One electron on the bare nuclei of C₂H₅OP (SMILES CC(=O)P)

The 9 nuclei of C₂H₅OP are fixed by this idealized Z-matrix, in bohr and degrees:
C1
C2 C1 2.85
O3 C2 2.3 C1 125
P4 C2 3.45 C1 120 O3 180
H5 C1 2.05 C2 109 O3 0
H6 C1 2.05 C2 110 O3 −120
H7 C1 2.05 C2 110 O3 120
H8 P4 2.65 C2 97 C1 135
H9 P4 2.65 C2 97 C1 −135
One nonrelativistic electron in ℝ³ has H = −½Δ − Σ Zᵢ/rᵢ in atomic units. We enclose the deepest levels of this ion, C₂H₅OP³⁹⁺.

Bounds are rounded outwards (lower ones down, upper ones up). Percentages come from the printed numbers.

Near a nucleus Z, the other 8 attract by Φ + U₁ + U₂ + …, where the multipole Uₗ has the angular mean square (Mₗrˡ)²/(2l+1), so M₁ is the field. Its 1s level should be near e = −Z²/2 − Φ. Distances are shown rounded, but all sums use them unrounded.
O3: Φ = 6/4.58 + 6/2.3 + 15/4.89 + 1/4.84 + 2×1/5.88 + 2×1/5.10 ≈ 7.927, so e ≈ −39.927. The fields, 1.1 from C2, 0.63 from P4, 0.29 from C1, 0.043 from H5 and 4 more, combine to M₁ = 1.99; M₂ = 0.591 and M₃ = 0.218.
P4: Φ = 6/5.46 + 6/3.45 + 8/4.89 + 1/7.19 + 2×1/5.89 + 2×1/2.65 ≈ 5.707, so e ≈ −118.207. The fields, 0.50 from C2, 0.33 from O3, 0.20 from C1, 0.14 from H8 and 4 more, combine to M₁ = 1.03; M₂ = 0.177 and M₃ = 0.065.

Cutting space into disjoint balls and their exterior, with Neumann conditions, lowers every level. For a nucleus alone in a ball of radius d, the slopes of hydrogen's regular s and p solutions at Zd give floors, in units of Z²: P (d = 1) has its first two levels above −0.501×225 and −0.126×225; O (d = 1) has its first two levels above −0.501×64 and −0.159×64; C (d = 0.7) has no level under −0.522×36; H (d = 0.6) has no level under −2.557. In P4's ball the others attract by at most Σ Z/(distance − 1) ≈ 6/4.46 + 6/2.45 + 8/3.89 + 1/6.19 + 2×1/4.89 + 2×1/1.65, which rounds up to 7.7. The exterior's potential is harmonic, so it is lowest on some ball's surface. For each ball, here are that attraction, the floors under its first two levels, and the floor under the potential on its surface.
ball | others | first | second | surface
C1 | 10.6 | −29.4 | – | −19.2
C2 | 14.7 | −33.5 | – | −23.3
O3 | 11.4 | −43.5 | −21.6 | −19.4
P4 | 7.7 | −120.5 | −36.1 | −22.7
H8 (the worst H) | 12.3 | −14.9 | – | −14.0
So at most 2 levels lie under ρ = −36.1, set by P4's second level, and the ground energy is at least −120.5, against −800 for the united atom. The balls tried give no ρ a full hartree above the 1s levels of C, so those aren't enclosed.

With that count, Temple's lower bound lies about σ²/(−36.1 − e) under the energy of a trial function with variance σ². A plain 1s has σ² ≈ M₁²/Z² + 9M₂²/2Z⁴ + 45M₃²/Z⁶. The factor 1 + Σ Uₗ(1/(lZ²) + r/((l+1)Z)), over l ≤ L, cancels those multipoles and gains about 9M₁²/4Z⁴ + 15M₂²/2Z⁶ + 525M₃²/8Z⁸.
O3: σ² ≈ 1.99²/64 + 0.591²/910 + 0.218²/5825 ≈ 0.062, and with every remainder bounded it is at most 0.063, costing 0.063/3.83 = 0.016. Polarizing gains 0.0022 + 1.0×10⁻⁵ + 1.9×10⁻⁷, and leaves σ² ≤ 0.00059, 5.1×10⁻⁵, 3.9×10⁻⁵ for L = 1, 2, 3.
P4: σ² ≈ 1.03²/225 + 0.177²/11250 + 0.065²/253125 ≈ 0.0047, and with every remainder bounded it is at most 0.0048, costing 0.0048/82.1 = 5.8×10⁻⁵. Polarizing gains 4.7×10⁻⁵ + 2.1×10⁻⁸ + 1.1×10⁻¹⁰, and leaves σ² ≤ 3.1×10⁻⁶, 3.5×10⁻⁸, 1.7×10⁻⁸ for L = 1, 2, 3.

Lehmann's method treats the 2 functions together: if (H−λ)(H−ρ) is negative on the span of m of them, m levels lie between λ and ρ. Terms between sites are bounded by Cauchy–Schwarz. This and Ritz's upper bounds take 0.2 s of interval arithmetic. The table has each level's enclosure without polarization, its widths before rounding as L grows, and the best enclosure.
level | near | L=0 | widths at L=1, 2, 3 | best | width/Φ
1 | P4 | [−118.206820, −118.206761] | 4×10⁻⁸, 4×10⁻¹⁰, 2×10⁻¹⁰ | [−118.206809044, −118.206809043] | 2×10⁻⁸%
2 | O3 | [−39.944, −39.927] | 0.0002, 1×10⁻⁵, 9×10⁻⁶ | [−39.929369, −39.929359] | 0.0001%

To more digits O3's e is in [−39.9271714, −39.9271713], so level 2 lies between 0.00218 and 0.00220 below it. The balls' −120.5 was 1.9% too low.